Bazley's bounds for two fermions on a ring, with inverse-quartic repulsion

Two spin-polarized fermions on a ring have H = ½(p₁² + p₂²) + V, with V = 20/r⁴ along the chord r, for unit radius. E is the second level with total angular momentum 0.

Bounds are rounded outwards (lower ones down, upper ones up). Gaps come from the printed numbers.

Write the state as f(r) times the free state with momenta −1 and 1. On f, H = 1 + K + V, and means ⟨…⟩ have the weight r²(4 − r²)^(1/2) on [0, 2]. Here Krᵏ = ¼k(k + 4) rᵏ − k(k + 1) rᵏ⁻², so Kr² = −6 + 3r². ⟨Krᵏ⟩ = 0 gives ⟨r²⟩ = 2, ⟨r⁴⟩ = 5, ⟨r⁶⟩ = 14 and ⟨r⁸⟩ = 42.

K has eigenfunctions f₀ = 1 and f₁ = 1 − (1/2)r², at 0 and 3, and ⟨f₁²⟩ = ⟨1 − r² + (1/4)r⁴⟩ = 1 − 2 + 5/4 = 1/4. If P projects on the first n, Schwarz's inequality gives Bazley's V ≥ P(PV⁻¹P)⁻¹P. K plus this smaller operator is an n × n matrix with all other levels untouched, so its levels are lower bounds. V⁻¹ = r⁴/20 needs
⟨f₀|r⁴|f₀⟩ = ⟨r⁴⟩ = 5
⟨f₀|r⁴|f₁⟩ = ⟨r⁴ − (1/2)r⁶⟩ = 5 − 7 = −2
⟨f₁|r⁴|f₁⟩ = ⟨r⁴ − r⁶ + (1/4)r⁸⟩ = 5 − 14 + 21/2 = 3/2.
Normalized, V⁻¹ ≈ [[0.2500, −0.2000], [−0.2000, 0.3000]], which is inverted before rounding.
For n = 2, inverting and adding K gives [[8.571, 5.714], [5.714, 10.143]], with second eigenvalue 9.357 + √(0.786² + 5.714²) ≈ 15.125. Merging all its eigenvalues, 3.589 and 15.125, with the untouched 8, 15, … leaves E − 1 ≥ 8.000.

Against the weight's r², ⟨r⁻⁴⟩ diverges, so first-order theory gives no upper bound. Here are the bounds on E − 1, with gaps relative to V's shift of this level, about 7.78.
n | lower | below the final upper bound
2 | 8.000 | 36%
3 | 10.181 | 7.7%
4 | 10.740 | 0.53%
8 | 10.78057 | 0.0064%
16 | 10.78106949 | 6.5×10⁻⁶%
32 | 10.781069969 | 3.1×10⁻⁷%
Inner projections and Rayleigh–Ritz on 16 powers of r, odd ones included and the trial ones starting at r (0.11 s), give 10.781069948 ≤ E − 1 ≤ 10.781069993. Altogether 11.781069969 ≤ E ≤ 11.781069993.